Boundary terms in a cluster bound for the ionic Hubbard model on a chain with four-rings and four sites per cell at n = 1

Spin-½ electrons move on an infinite one-dimensional lattice with sites A, B, C and D in each cell. Each cell's bonds, with the far end's cell offset in brackets, are of two types:
  α: A–C, B–C, A–C(1), B–C(1)
  β: A–D, B–D
Coordination numbers are 3 for A and B, 4 for C, and 2 for D.

  H = −Σ_bonds t T_ij + Σ_sites [(U/2) q_i² + ε q_i],

with T_ij = Σ_σ (c†_iσ c_jσ + h.c.) and q_i = n_i − 1. Here t = 1 and U = 2; ε = 1 on A and B; ε = −1 on C and D. There is n = 1 electron per site, and e is the ground-state energy per site.

Take the cluster A0 B0 C0 D0 A1 C1, with sites numbered 1 to 6 in that order. Sites are named by position, so B1 is site B of cell 1. Which equalities between the means of equivalent operators raise its lower bound on e most, starting from equal weights?

Bounds are rounded outwards (lower ones down, upper ones up). Gaps and percentages come from the printed numbers.

Averaging a ground state over the lattice's symmetries keeps its energy and gives equivalent terms equal means. The equivalent sites are A ~ B. So if a cluster operator h has the same total coefficient, for each type of term, as one cell of H − μ Σ q_i, then 4e = ⟨h⟩, which is at least the lowest level λ of h over all sectors of particle number and Sᶻ. Each bound has its own best μ, and a cluster's means refer to a mixture of the lowest states of h with the right density. The cluster has the bonds α 13 16 23 26 56, β 14 24. Equal weights give
  h = −0.8(T_13 + T_16 + T_23 + T_26 + T_56) − (T_14 + T_24) + (2/3)(q_1² + q_2² + q_5²) + 0.5(q_3² + q_6²) + q_4² + (2/3)(q_1 + q_2 + q_5) − 0.5(q_3 + q_6) − q_4 − μ[(2/3)(q_1 + q_2 + q_5) + 0.5(q_3 + q_6) + q_4],
and e ≥ −1.2870 at μ ≈ −0.33. The largest sector has 400 states. Some of the means that should agree are (uncertified)
  q_1² 0.625, q_2² 0.625, q_5² 0.491;
  q_1 −0.559, q_2 −0.559, q_5 −0.402;
  q_3² 0.696, q_6² 0.479;
  q_3 0.660, q_6 0.331;
  T_13 0.814, T_16 0.561, T_23 0.814, T_26 0.561, T_56 1.637.

Upper bounds come from trial states. Uncorrelated sites, filled at random so as to minimize just the on-site terms, have energy 0. A Hartree–Fock state with no appreciable local spins and about equal densities on equivalent sites gives e ≤ −1.0835. Matrix-product states of bond dimension 16, 40 and 100 give e ≤ −1.1003, −1.1007 and −1.1008. A gap is the distance from a lower bound to −1.1008, relative to the energy 1.1008 gained over the uncorrelated sites.

If operators F and G are equivalent in the lattice, a multiple of F − G may be added to h, and the best one forces ⟨F⟩ = ⟨G⟩. We write X_ij = Σ_σ (c†_iσ c_jσ + h.c.)(n_i,−σ − ½) and Y_ij = Σ_σ (c†_iσ c_jσ + h.c.)(n_i,−σ − n_j,−σ)². For the five types of operator whose means disagree most, among simple ones on up to three orbitals, imposing just the most violated relation gives
  Y_56 − Y_26, with mean 1.154: e ≥ −1.2261;
  T_56 − T_26, with mean 1.076: e ≥ −1.2290;
  q_2² T_56 − q_5² T_26, with mean 0.736: e ≥ −1.2497;
  q_1² T_56 − q_5² T_16, with mean 0.736: e ≥ −1.2497;
  q_5 T_26 − q_2 T_56, with mean 0.675: e ≥ −1.2570.
Each step below makes such trials and keeps the best, reoptimizing all coefficients. An arrow is a translation, and ~ another symmetry.
step | F | G | their sites | ⟨F⟩, ⟨G⟩ before | both after | lower bound | its rise as a share of the starting gap
1 | Y_56 | Y_26 | A1 C1 ~ B0 C1 | 1.516, 0.362 | 1.025 | −1.2261 | 33%
2 | Y_56 | Y_16 | A1 C1 ~ A0 C1 | 1.025, 0.132 | 0.719 | −1.1741 | 28%
3 | q_3 T_12 | q_6 T_12 | C0 A0 B0 ~ C1 A0 B0 | 0.517, 0.206 | 0.271 | −1.1678 | 3.4%
4 | X_23 | X_56 | B0 C0 ~ A1 C1 | −0.209, −0.344 | −0.268 | −1.1637 | 2.2%
5 | T_56 | T_13 | A1 C1 → A0 C0 | 0.958, 0.576 | 0.905 | −1.1557 | 4.3%
6 | T_13 | T_23 | A0 C0 ~ B0 C0 | 0.905, 0.644 | 0.814 | −1.1527 | 1.6%
7 | q_1 | q_5 | A0 → A1 | −0.535, −0.722 | −0.560 | −1.1503 | 1.3%
8 | T_46 | T_34 | D0 C1 ~ C0 D0 | −0.305, −0.473 | −0.406 | −1.1494 | 0.5%
9 | q_1² | q_5² | A0 → A1 | 0.628, 0.590 | 0.635 | −1.1472 | 1.2%
10 | q_2 T_16 | q_1 T_23 | B0 A0 C1 ~ A0 B0 C0 | −0.547, −0.638 | −0.602 | −1.1454 | 1.0%
11 | T_56 | T_16 | A1 C1 ~ A0 C1 | 0.824, 0.785 | 0.812 | −1.1441 | 0.7%
12 | T_24 | T_14 | B0 D0 ~ A0 D0 | 0.817, 0.755 | 0.785 | −1.1436 | 0.3%

Steps 1, 2, 3, 4, 8 and 10 bring in operators that h did not contain. Rounded to three decimals, the final certificate, at μ = −0.219, adds to h
  0.109(Y_56 − Y_26) − 0.115(Y_56 − Y_16) − 0.041(q_3 T_12 − q_6 T_12) + 0.018(X_23 − X_56) + 0.445(T_56 − T_13) + 0.156(T_13 − T_23) + 0.801(q_1 − q_5) + 0.024(T_46 − T_34) + 0.658(q_1² − q_5²) − 0.007(q_2 T_16 − q_1 T_23) + 0.344(T_56 − T_16) + 0.062(T_24 − T_14).
With 0, 1, 2, … electrons the lowest levels are about 3.12, 0.01, −2.77, −3.87, −4.533, −4.574, −4.574, −4.574, −4.546, −3.98, −2.57, 0.75, 4.88. The proved minimum gives e ≥ −4.5745/4 ≥ −1.1437. A separate certificate, not shown, has less rounded coefficients, and its own minimum over all particle numbers gives −1.1436.

Optimizing the weights of H's terms imposes 11 relations and gives −1.1430. Whole families, with S_i the spin at i, P_ij = c†_i↑ c†_i↓ c_j↓ c_j↑ + h.c., S_ij = ½ c†_i σ c_j + h.c. (σ being the Pauli matrices) and R_kij = c†_k↑ c†_k↓ (c_i↓ c_j↑ + c_j↓ c_i↑) + h.c., add to that:
family | more relations | lower bound | share of that gap closed
+ X_ij | 16 | −1.1423 | 1.7%
+ q_k S_i·S_j | 21 | −1.1426 | 0.9%
+ P_ij | 6 | −1.1427 | 0.7%
+ q_k² S_i·S_j | 21 | −1.1427 | 0.7%
+ S_i·S_j | 6 | −1.1427 | 0.7%
+ q_i q_j² | 16 | −1.1428 | 0.5%
+ the families on up to two orbitals together | 63 | −1.1419 | 2.6%
The single families' largest mismatches at the optimized weights are X_16 −0.258 against X_56 −0.331; q_2 S_5·S_6 0.051 against q_5 S_2·S_6 0.036; P_26 0.063 against P_56 0.012; q_5² S_2·S_6 −0.040 against q_2² S_5·S_6 −0.056; S_2·S_3 −0.066 against S_5·S_6 −0.091; q_6 q_5² 0.435 against q_6 q_1² 0.421.
The families q_i² q_j², q_k T_ij, Y_ij, q_k² T_ij, q_i q_j, S_k·S_ij, T_ij, R_kij and q_k q_i q_j, with 108 relations in all, gain next to nothing alone and have no row. The last row took 5 s from a warm start, and the twelve chosen relations reach 99% of its gain over their starting point.

The gap 0.0411 of the best bound splits among the terms of H by the difference of their uncertified means:
term | coefficient per site | mean in the bound | in the best trial state | part of the gap
q_i² on A and B | 0.5 | 0.6239 | 0.6288 | 0.0025
q_i on A and B | 0.5 | −0.5637 | −0.5728 | −0.0046
q_i² on C | 0.25 | 0.6560 | 0.6086 | −0.0119
q_i on C | −0.25 | 0.5974 | 0.5318 | 0.0164
q_i² on D | 0.25 | 0.5802 | 0.6568 | 0.0192
q_i on D | −0.25 | 0.5301 | 0.6138 | −0.0209
T_ij on α bonds | −1 | 0.8069 | 0.7088 | 0.0981
T_ij on β bonds | −0.5 | 0.7845 | 0.8999 | −0.0577

Result: −1.1419 ≤ e ≤ −1.1008, a gap of 3.7%. The lower bound comes from adding the families on up to two orbitals together, by a separate certificate that is not shown. The best mean-field energy found, −1.0835, is too high by 0.0173 to 0.0584.